Is there a gap in a four-state chain with the moves 01 ↔ 10 and 23 ↔ 32?

Each site of an infinite chain has the states |0⟩, |1⟩, |2⟩, |3⟩, and H = Σhᵢ, where hᵢ acts on 2 consecutive sites as P₁ + P₂ + (1/2)P₃, with orthogonal projectors on
P₁: 3|01⟩ − 2|10⟩
P₂: |23⟩ − 2|32⟩
P₃: the span of |11⟩, |12⟩
Bound Δ, the infimum of the positive spectrum over all finite defects and domain walls between zero-energy states.

All bounds are rounded outwards (lower ones down, upper ones up).

The moves conserve the counts N(1), N(2) and N(3). Up to period 3, the repeating patterns on which no term acts are 0, 2, 3, 02, 03, 13, 002, 003, 022, 033 and 133.

Upper bounds. H maps a finite defect in such patterns only to other shapes and positions of it, and any positive level among these is at least Δ (z is the Bloch phase per step, tried at ±1). A search of hundreds of defects for low levels gave these examples:
- …000 1 000… only hops, in steps of 1. On it 13H = 13 − 6z − 6z⁻¹. At z = 1 this is 1/13.
- …222 001 222…, …222 010 222… and …222 100 222… form a closed class, which stays in place. On it 26H = [[31,−12,0], [−12,26,−12], [0,−12,8]]. Here the lowest level is at most 0.03495, a root of 338x³ − 845x² + 487x − 16.
- …222 0001 222…, …222 0010 222…, …222 0100 222… and …222 1000 222… form a closed class, which stays in place. On it 26H = [[31,−12,0,0], [−12,26,−12,0], [0,−12,26,−12], [0,0,−12,8]]. Here the lowest level is at most 0.01300, a root of 4394x⁴ − 15379x³ + 16380x² − 5135x + 64.

On 3 sites, h₁+h₂ splits the strings on which it acts into connected classes:
001 010 100: [[9,−6,0], [−6,13,−6], [0,−6,4]]/13, eigenvalues 0, 7/13, 19/13
011 101 110: [[31,−12,0], [−12,26,−12], [0,−12,21]]/26, characteristic polynomial (x − 1)(676x² − 1352x + 363), eigenvalues (26 − √313)/26, 1, (26 + √313)/26
012 102: [[31,−12], [−12,8]]/26, characteristic polynomial 26x² − 39x + 4, eigenvalues (39 − √1105)/52, (39 + √1105)/52
013 103 (and 5 more with this spectrum): [[9,−6], [−6,4]]/13, eigenvalues 0, 1
111 (and 1 more with this spectrum): 1
113 (and 7 more with this spectrum): 1/2
123 132: [[7,−4], [−4,8]]/10, characteristic polynomial 10x² − 15x + 4, eigenvalues (15 − √65)/20, (15 + √65)/20
223 232 322 (and 1 more with this spectrum): [[1,−2,0], [−2,5,−2], [0,−2,4]]/5, eigenvalues 0, 3/5, 7/5

Lower bounds. Let εₘ be the least nonzero level of m consecutive terms with open ends. Terms more than 1 apart commute, so their products are ≥ 0, and ‖h‖ ≤ 1. Squaring the block and adding its translates, as Knabe did, then gives Δ ≥ (mεₘ − 1)/(m − 1), which no length below makes positive. A semidefinite program also looks for a γ for which H² − γH splits into positive m-term pieces and positive distant products, so Δ ≥ γ.
m | largest matrix | εₘ ≥ | in the class of | unknowns in the program | γ | seconds
2 | 3 | 0.1107 | 012 | 4 | fails (≈ −0.056) | 0.02
3 | 6 | 0.0349 | 0012 | 37 | fails (≈ −0.0083) | 0.07
4 | 10 | 0.0129 | 00012 | 247 | fails (≈ −0.0018) | 0.3
5 | 20 | 0.00525 | 000012 | 1457 | none | 2

So Δ ≤ 0.01300, and none of these lower bounds is positive.